Hydrogen near a hard hyperbolic hollow

Let r₁ and r₂ be the distances from z = −3 and z = 3 on the axis. An electron is kept to r₁ − r₂ > 4.8, with ψ = 0 on the boundary and H = −½∇² − 1/r₂, in atomic units. Enclose E, the lowest level with L_z = 2, in the 3D continuum.

Bounds are rounded outwards (lower ones down, upper ones up), as are the least and greatest ratios before they are added. Gaps come from the printed numbers.

Removing the wall gives E ≥ −1/18.

With ξ, η = (r₁ ± r₂)/6 and ψ = (x + iy)² f(ξ)g(η), 2r₁r₂(H − ε)ψ/ψ = α(ξ) + β(η), where
  αf = (1 − ξ²)f″ − 6ξf′ − (18εξ² + 6ξ)f,
  βg = (η² − 1)g″ + 6ηg′ + (18εη² − 6η)g.
For positive f and g that vanish at the wall, min α + min β ≥ 0 proves E ≥ ε, and max α + max β ≤ 0 proves E ≤ ε, since (H − ε)ψ/ψ then has one sign (Barta). Write ε = −p²/18. Put t = (ξ − 1)/(ξ + 1) in f and η = 1 − 0.2t in g, with derivatives in t from now on. The form f = e^(−pξ)(ξ + 1)^σ u(t), with σ = 3/p − 3, keeps α bounded. When a quotient's numerator and denominator are expanded in t^j(1 − t)^(n − j), it is a weighted mean of the ratios of their coefficients.

At p = 0.368:
  529αu = −(529t − 1058t² + 529t³)u″ − (1587 + 3614.312t − 5980t²)u′ − (10110.828704 + 19493.25t)u,
  u = 1 + 11t + 29t² + 24t³,
  α = (−27567.828704 − 293197.797744t − 780565.878416t² − 599684.602896t³ − 113454t⁴)/[529(1 + 11t + 29t² + 24t³)],
  with ratios −27567.828704/529 ≈ −52.113, −403469.11256/7935 ≈ −50.847, −1825566.243872/35972 ≈ −50.750, −3150681.067776/62951 ≈ −50.050, −1814470.10776/34385 ≈ −52.769.
  βg = −(10t − t²)g″ − (30 − 6t)g′ − (6.135424 − 1.2541696t + 0.00541696t²)g, and a finite β needs g″(1) = −(8/3)g′(1),
  g = (1 − t)(37 − 36t + 13t² − 2t³) = 37 − 73t + 49t² − 15t³ + 2t⁴,
  β = (1962.989312 − 1900.7204608t + 642.88895488t² − 43.22993664t³ − 2.57875968t⁴ + 0.01083392t⁵)/(37 − 36t + 13t² − 2t³),
  with ratios 1962.989312/37 ≈ 53.054, 7914.2260992/149 ≈ 53.116, 12669.90023168/239 ≈ 53.012, 10111.0072832/191 ≈ 52.937, 4051.69294848/76 ≈ 53.312, 659.35994368/12 ≈ 54.947.
Since −52.77 + 52.93 > 0, E ≥ −0.007524.

At p = 0.363:
  14641αu = −(14641t − 29282t² + 14641t³)u″ − (43923 + 103613.268t − 168795t²)u′ − (285259.672071 + 559923t)u,
  u = 1 + 12t + 35t² + 37t³ + 14t⁴,
  α = (−812335.672071 − 9325878.280852t − 28006568.282485t² − 29280977.614627t³ − 10107810.416994t⁴ − 846090t⁵)/[14641(1 + 12t + 35t² + 37t³ + 14t⁴)],
  with ratios −812335.672071/14641 ≈ −55.484, −13387556.641207/248897 ≈ −53.788, −73433438.126603/1361613 ≈ −53.931, −177379308.867904/3279584 ≈ −54.086, −194054661.977466/3601686 ≈ −53.879, −78379660.267029/1449459 ≈ −54.075.
  βg = −(10t − t²)g″ − (30 − 6t)g′ − (6.131769 − 1.2527076t + 0.00527076t²)g,
  g = (1 − t)(28 − 27t + 9t² − t³) = 28 − 55t + 36t² − 10t³ + t⁴,
  β = (1478.310468 − 1359.3664242t + 354.84339252t² − 18.45155208t³ − 1.30014444t⁴ + 0.00527076t⁵)/(28 − 27t + 9t² − t³),
  with ratios 1478.310468/28 ≈ 52.797, 6032.1859158/113 ≈ 53.382, 9700.48237572/181 ≈ 53.594, 7672.98476028/144 ≈ 53.285, 2980.41357216/57 ≈ 52.288, 454.04101056/9 ≈ 50.449.
Since −53.78 + 53.60 < 0, E ≤ −0.007320.

Polynomials fitted to flatten α and β do better, and are checked exactly. Numerical solutions guide the fits and each ε. The ranges are taken at ε ≈ E, and gaps are relative to the free level's binding 1/18.
degree | range of α | range of β | lower | upper | relative gap | seconds
2 | 4.7 | 45 | −0.0096 | −0.0036 | 0.11 | 0.2
3 | 0.48 | 3.9 | −0.00787 | −0.00726 | 0.011 | 0.2
4 | 0.019 | 0.20 | −0.007441 | −0.007414 | 4.9e-4 | 0.1
6 | 2.0e-7 | 3.3e-5 | −0.0074261701 | −0.0074261660 | 7.4e-8 | 0.2
α and β approach the separation constants −53.12 and 53.12 (uncertified).

Scaling the wall and both foci together:
nucleus's z | lower | upper
2.1 | −0.007231 | −0.007230
2.7 | −0.007360 | −0.007359
3 | −0.007427 | −0.007426
4.2 | −0.007709 | −0.007708